Is the CCSD density matrix that of any state? Silicon tetrachloride (SiCl₄) with Si–Cl at 2.4 Å, (8e, 8o)

The model geometry is Td, with these bond lengths in Å: each Si–Cl 2.01. From there Si–Cl1, Si–Cl2, Si–Cl3 and Si–Cl4 are set to 2.4 Å, the pieces moving rigidly. H is the Coulomb Hamiltonian of 8 electrons in the 8 natural orbitals of a ¹A₁ CASSCF/6-31G solution, with 37 inner orbitals (15 a₁, 4 a₂, 9 b₁, 9 b₂) kept full. This finite model is defined by its integrals in double precision, and its lower bounds say nothing about the continuum.

Orbitals (C2v labels; main atomic weights):
1 (a₁): σ(Si–Cl); Si 3s 58%, Cl 3p 39%
2 (a₁): σ(Si–Cl); Cl 3p 75%, Si 3p 24%
3 (b₁): σ(Si–Cl1, Si–Cl2); Cl1/Cl2 3p 75%, Si 3p 24%
4 (b₂): σ(Si–Cl3, Si–Cl4); Cl3/Cl4 3p 75%, Si 3p 24%
5 (a₁): σ*(Si–Cl); Cl 3p 60%, Si 3s 38%
6 (a₁): σ*(Si–Cl); Si 3p 62%, Cl 3p 27%
7 (b₁): σ*(Si–Cl1, Si–Cl2); Si 3p 62%, Cl1/Cl2 3p 25%
8 (b₂): σ*(Si–Cl3, Si–Cl4); Si 3p 62%, Cl3/Cl4 3p 25%

The determinant Φ with occupations |22220000⟩ lies at −2126.8025 hartree. E is H's lowest singlet eigenvalue, in millihartree (mEh) from there, and −E will be called the correlation energy. Which positivity conditions do the CCSD moments break, and does that take the CCSD energy below E?

Energy bounds are rounded outwards (lower ones down, upper ones up), and the Hartree–Fock, MP2, CCSD and CCSD(T) energies towards E. The bounds' gaps, and the percentages that follow, come from the printed numbers.

⟨H⟩ is linear in the one- and two-electron density matrices (the moments), so its minimum under conditions that every state obeys is a lower bound, here certified in interval arithmetic. The minimizing moments are called the optimum. With annihilators a, occupations n = a†a and their total N, ⟨B†B⟩ ≥ 0 for any linear combination B of monomials aa (D), a†a† (Q) or a†a (G). For aaa (T1) or a†aa (T2), the three-electron terms cancel in ⟨B†B + BB†⟩ ≥ 0. The moments are spin-invariant, and obey the sum rules ⟨X(N − 8)⟩ = ⟨XS_z⟩ = 0 for X = 1 or a†a.

Full CI (492 ¹A₁ functions) gives a state Ψ with the leading weights |22220000⟩ 0.889, |11221100⟩ 0.0083, |12121010⟩ 0.0083, |12211001⟩ 0.0083, |21121010⟩ 0.0082, |21211001⟩ 0.0082. Ψ proves E ≤ −88.457 and is numerically exact, so a lower bound's gap to that is its own slack. MP2, CCSD (iterated from the CISD amplitudes) and CCSD(T) are floating-point values for the same H, on the restricted Hartree–Fock solution that Φ relaxes to. Its HOMO–LUMO gap is 0.45 hartree. In mEh from Φ, it lies at −0.523, MP2 at −58.026, CCSD at −86.714 and CCSD(T) at −87.980.

The CCSD moments are symmetrized matrix elements between its left (Λ) and right states. They obey the sum rules and give its energy, but since the two states differ, squares need not be positive. Like the optima, they are uncertified. In this selection, n with no arrow counts both spins, and S is an orbital's spin.
rounded mean of | Ψ | CCSD | DQG+T1+T2 | DQG
n₁ | 1.958 | 1.959 | 1.957 | 1.939
n₂, n₃, n₄ | 1.937 | 1.941 | 1.936 | 1.927
n₅ | 0.109 | 0.104 | 0.110 | 0.120
n₆, n₇, n₈ | 0.041 | 0.038 | 0.042 | 0.054
a†₅↑a†₅↓a₂↓a₂↑ | −0.088 | −0.087 | −0.089 | −0.097
a†₇↑a†₇↓a₃↓a₃↑ | −0.072 | −0.070 | −0.073 | −0.087
a†₆↑a†₆↓a₂↓a₂↑ | −0.047 | −0.046 | −0.048 | −0.063
S₅·S₆ | −0.012 | −0.012 | −0.012 | −0.014
S₂·S₃ | −0.011 | −0.010 | −0.011 | −0.015

An eigenvalue is the least value of a condition's mean square over B with coefficients of norm 1. For the CCSD moments:
condition | eigenvalue | its operator B
D | −0.00018 | 0.56 a₆↓a₆↑ + 0.56 a₇↓a₇↑ + 0.56 a₈↓a₈↑ − 0.23 a₅↓a₅↑ + …
Q | −0.00008 | 0.70 a†₁↑a†₂↓ − 0.70 a†₁↓a†₂↑ + …
G | −0.00014 | 0.40 a†₁↑a₈↑ − 0.40 a†₁↓a₈↓ + 0.39 a†₂↑a₈↑ − 0.39 a†₂↓a₈↓ + 0.39 a†₄↑a₆↑ + …
T1 | above −10⁻⁵ | –
T2 | −0.00020 | 0.42 n₅↓a₅↑ + 0.30 n₆↓a₅↑ + 0.30 n₇↓a₅↑ + 0.30 n₈↓a₅↑ − 0.25 a†₆↓a₆↑a₅↓ + …

CCSD violates D, for example on orbitals 3 [σ(Si–Cl1, Si–Cl2)], 4 [σ(Si–Cl3, Si–Cl4)], 7 [σ*(Si–Cl1, Si–Cl2)] and 8 [σ*(Si–Cl3, Si–Cl4)]. Take B₁ = a₄↑a₃↑ and B₂ = a₈↑a₇↑.
rounded mean of | Ψ | CCSD
B₁†B₁ = n₃↑n₄↑ | 0.937904 | 0.940840
B₂†B₂ = n₇↑n₈↑ | 0.000457 | 0.000050
B₁†B₂ = a†₃↑a†₄↑a₈↑a₇↑ | −0.007174 | −0.007464
In the last column the cross term's size exceeds the Cauchy–Schwarz limit √(0.940840×0.000050) = 0.006859. For B = B₁ + 102B₂, ⟨B†B⟩ = 0.940840 + 10404×0.000050 − 204×0.007464 = −0.061616, against 4.229036 in Ψ.

CCSD violates Q, for example on orbitals 1, 2 [σ(Si–Cl)] and 5, 6 [σ*(Si–Cl)]. Take B₁ = a†₅↑a†₆↑ and B₂ = a†₁↑a†₂↑.
rounded mean of | Ψ | CCSD
B₁†B₁ = (1−n₅↑)(1−n₆↑) = 1 − n₅↑ − n₆↑ + n₅↑n₆↑ | 0.926602 | 0.929230
B₂†B₂ = (1−n₁↑)(1−n₂↑) = 1 − n₁↑ − n₂↑ + n₁↑n₂↑ | 0.000933 | 0.000300
B₁†B₂ = a₆↑a₅↑a†₁↑a†₂↑ = a†₁↑a†₂↑a₆↑a₅↑ | 0.017730 | 0.017069
In the last column the cross term's size exceeds the Cauchy–Schwarz limit √(0.929230×0.000300) = 0.016696. For B = B₁ − 49B₂, ⟨B†B⟩ = 0.929230 + 2401×0.000300 − 98×0.017069 = −0.023232, against 1.429195 in Ψ.

CCSD violates G, for example on orbitals 3 [σ(Si–Cl1, Si–Cl2)], 4 [σ(Si–Cl3, Si–Cl4)], 7 [σ*(Si–Cl1, Si–Cl2)] and 8 [σ*(Si–Cl3, Si–Cl4)]. Take B₁ = a†₇↑a₄↓ and B₂ = a†₃↑a₈↓.
rounded mean of | Ψ | CCSD
B₁†B₁ = n₄↓(1−n₇↑) = n₄↓ − n₄↓n₇↑ | 0.949118 | 0.951622
B₂†B₂ = (1−n₃↑)n₈↓ = n₈↓ − n₃↑n₈↓ | 0.000892 | 0.000226
B₁†B₂ = a†₄↓a₇↑a†₃↑a₈↓ = −a†₃↑a†₄↓a₈↓a₇↑ | 0.015786 | 0.014897
In the last column the cross term's size exceeds the Cauchy–Schwarz limit √(0.951622×0.000226) = 0.014665. For B = B₁ − 58B₂, ⟨B†B⟩ = 0.951622 + 3364×0.000226 − 116×0.014897 = −0.016166, against 2.118630 in Ψ.

The lower bounds L are:
conditions | L | gap over −E | seconds
DQ | −308.540 | 249% | 0.1
DQG | −108.695 | 23% | 0.2
DQG+T1 | −93.611 | 5.8% | 0.5
DQG+T1+T2 | −89.001 | 0.61% | 2.3
Each comes with an identity ⟨H⟩ − L = a sum of squares, which holds for any moments that obey the sum rules. Split by condition, the certificates found give, in mEh:
certificate | moments | D | Q | G | T1 | T2 | rounding | ⟨H⟩ − L
DQ | Ψ | 101.175 | 118.907 | – | – | – | 0.001 | 220.083
DQ | CCSD | 102.836 | 118.990 | – | – | – | 0.000 | 221.826
DQG | Ψ | 4.029 | 3.390 | 12.818 | – | – | 0.001 | 20.238
DQG | CCSD | 4.311 | 3.632 | 14.037 | – | – | 0.001 | 21.981
DQG+T1 | Ψ | 0.387 | 0.272 | 1.368 | 3.126 | – | 0.001 | 5.154
DQG+T1 | CCSD | 0.600 | 0.630 | 2.346 | 3.320 | – | 0.001 | 6.897
DQG+T1+T2 | Ψ | 0.010 | 0.048 | 0.088 | 0.013 | 0.384 | 0.001 | 0.544
DQG+T1+T2 | CCSD | 0.042 | 0.203 | 0.304 | 0.017 | 1.720 | 0.001 | 2.287

CCSD is at least 1.743 mEh above E (about 2.0% of −E), although no state has its moments. CCSD(T) is at least 0.477 mEh above E (about 0.54% of −E). MP2 is at least 30.431 mEh above E (about 34% of −E).